A massless particle in a shifted logarithmic potential: local-energy bounds for a nonlocal operator

In the continuum in three dimensions (ħ = c = 1), H = |p| + V(r), where |p| = √(−∇²) and V = 2 ln(1 + r). Bound the lowest level E for ℓ = 0, ℓ = 1 and ℓ = 3. Gaps are relative to the kinetic energy.

Bounds are rounded outwards (lower ones down, upper ones up). Gaps come from the printed numbers.

Dividing out r^ℓ turns each sector into the radial problem in D = 3 + 2ℓ dimensions. The kernel of |p| is negative off the diagonal, so Barta's inequality survives: E ≥ inf L, with L = V + (|p|ψ)/ψ, for any positive ψ. Take ψ = z^h Q(z), with z = a²/(a² + r²), h = (D + 1)/2 and a polynomial Q. Since z^h is the Poisson kernel, |p| acts on it by a derivative in a, and further derivatives give |p|z^(h+j) = z^h Tⱼ(z)/a, with T₀ = 2hz − 1 and Tⱼ₊₁ = Tⱼ + [Tⱼ/2 − (1 − z)(hTⱼ + zTⱼ′)]/(h + j). For each number of terms, a is chosen anew and linear programs choose Q, which is rounded to integers, and interval arithmetic proves each infimum. The tables show L at a few radii, the Ritz upper bound from the same functions, and the gap between the two bounds.

For ℓ = 0, D = 3, and the recursion starts with T₀ = −1 + 4z, T₁ = −1/4 − 2z + 6z², T₂ = −1/8 − z/2 − 3z² + 8z³ and T₃ = −5/64 − z/4 − 3z²/4 − 4z³ + 10z⁴.
- a = 1.2 and Q = 1 give L = V + (−5 + 20z)/6 ≥ 2.24, tightest at r ≈ 2.0. This ψ has ⟨|p|⟩ = 5/4 and ⟨V⟩ ≈ 1.32502.
- a = 1.2 and Q = 5 − z give L = V + (−95 + 440z − 120z²)/(24Q) ≥ 2.31, tightest at r ≈ 2.0.
- a = 1.2 and Q = 20 − 24z + 13z² give L = V + (−625 + 4860z − 7320z² + 4160z³)/(48Q) ≥ 2.488, tightest at r ≈ 0 and 0.99.
- a = 1.2 and Q = 33 − 28z + 11z³ give L = V + (−8595 + 59280z − 56400z² − 14080z³ + 35200z⁴)/(384Q) ≥ 2.502, tightest at r ≈ 1.8.
- a = 1.2 and Q = 71 + 151z − 855z² + 1535z³ − 1269z⁴ + 411z⁵ give L ≥ 2.525, tightest at r ≈ 1.1 and 2.1.
terms | L(0.2) | L(0.6) | L(1.2) | L(3) | L(6) | lower | upper | gap | lower bound's time
1 | 2.77 | 2.77 | 2.41 | 2.40 | 3.19 | 2.24 | 2.576 | 33% | 9 ms
2 | 2.64 | 2.73 | 2.46 | 2.46 | 3.23 | 2.31 | 2.545 | 23% | 0.3 s
3 | 2.704 | 2.558 | 2.494 | 2.670 | 3.402 | 2.488 | 2.5437 | 5.5% | 0.3 s
4 | 2.703 | 2.535 | 2.521 | 2.637 | 3.370 | 2.502 | 2.5421 | 3.9% | 0.4 s
6 | 2.659 | 2.528 | 2.528 | 2.587 | 3.242 | 2.525 | 2.5402 | 1.5% | 0.5 s
With up to eight terms Ritz reaches 2.5400, which leaves a gap of 1.5% of the kinetic energy, itself about 1.02.

For ℓ = 1, D = 5, and the recursion starts with T₀ = −1 + 6z, T₁ = −1/6 − 2z + 8z², T₂ = −1/16 − 3z/8 − 3z² + 10z³ and T₃ = −1/32 − 3z/20 − 3z²/5 − 4z³ + 12z⁴.
- a = 1.5 and Q = 1 give L = V + (−2 + 12z)/3 ≥ 2.89, tightest at r ≈ 2.7. This ψ has ⟨|p|⟩ = 5/3 and ⟨V⟩ ≈ 1.6518.
- a = 1.5 and Q = 3 − z give L = V + (−17 + 120z − 48z²)/(9Q) ≥ 2.96, tightest at r ≈ 2.7.
- a = 1.5 and Q = 16 − 27z + 15z² give L = V + (−199 + 2310z − 4176z² + 2400z³)/(24Q) ≥ 3.193, tightest at r ≈ 0.99 and 2.7.
- a = 1.5 and Q = 46 − 92z + 75z² − 19z³ give L = V + (−16685 + 208668z − 455808z² + 396480z³ − 109440z⁴)/(720Q) ≥ 3.207, tightest at r ≈ 1.1 and 2.6.
- a = 1.5 and Q = 31 − 52z − 17z² + 149z³ − 167z⁴ + 62z⁵ give L ≥ 3.223, tightest at r ≈ 1.4 and 2.5.
terms | L(0.3) | L(1) | L(2) | L(4) | L(10) | lower | upper | gap | lower bound's time
1 | 3.70 | 3.49 | 2.97 | 3.05 | 4.22 | 2.89 | 3.319 | 35% | 10 ms
2 | 3.47 | 3.46 | 3.04 | 3.11 | 4.26 | 2.96 | 3.246 | 23% | 0.2 s
3 | 3.669 | 3.194 | 3.228 | 3.306 | 4.390 | 3.193 | 3.2360 | 3.5% | 0.3 s
4 | 3.508 | 3.215 | 3.222 | 3.329 | 4.407 | 3.207 | 3.2360 | 2.3% | 0.3 s
6 | 3.374 | 3.230 | 3.228 | 3.336 | 4.403 | 3.223 | 3.2347 | 0.94% | 0.5 s
With up to eight terms Ritz reaches 3.2343, which leaves a gap of 0.91% of the kinetic energy, itself about 1.24.

For ℓ = 3, D = 9, and the recursion starts with T₀ = −1 + 10z, T₁ = −1/10 − 2z + 12z², T₂ = −1/40 − z/4 − 3z² + 14z³ and T₃ = −1/112 − z/14 − 3z²/7 − 4z³ + 16z⁴.
- a = 2 and Q = 1 give L = V + (−1 + 10z)/2 ≥ 3.71, tightest at r ≈ 4.0. This ψ has ⟨|p|⟩ = 9/4 and ⟨V⟩ ≈ 2.0774.
- a = 2.5 and Q = 1 + 2z give L = V + (−12 + 60z + 240z²)/(25Q) ≥ 3.82, tightest at r ≈ 0 and 4.2.
- a = 2.5 and Q = 37 − 72z + 45z² give L = V + (−1237 + 20110z − 39960z² + 25200z³)/(100Q) ≥ 4.111, tightest at r ≈ 2.0 and 3.8.
- a = 2.5 and Q = 16 + 7z − 166z² + 367z³ − 335z⁴ + 115z⁵ give L ≥ 4.1231, tightest at r ≈ 1.3, 2.3 and 3.9.
- With four terms the search removed under 15% of the error, so no bound is listed.
terms | L(0.6) | L(1.5) | L(3) | L(8) | L(15) | lower | upper | gap | lower bound's time
1 | 5.03 | 4.53 | 3.81 | 4.19 | 5.13 | 3.71 | 4.328 | 42% | 6 ms
2 | 4.53 | 4.45 | 3.94 | 4.23 | 5.16 | 3.82 | 4.134 | 22% | 0.1 s
3 | 4.605 | 4.173 | 4.120 | 4.476 | 5.339 | 4.111 | 4.1291 | 1.2% | 0.2 s
6 | 4.390 | 4.1266 | 4.1265 | 4.442 | 5.299 | 4.1231 | 4.12836 | 0.36% | 0.4 s
With up to eight terms Ritz reaches 4.12827, which leaves a gap of 0.35% of the kinetic energy, itself about 1.46.

The step from ℓ = 0 to ℓ = 1 is between 0.683 and 0.710.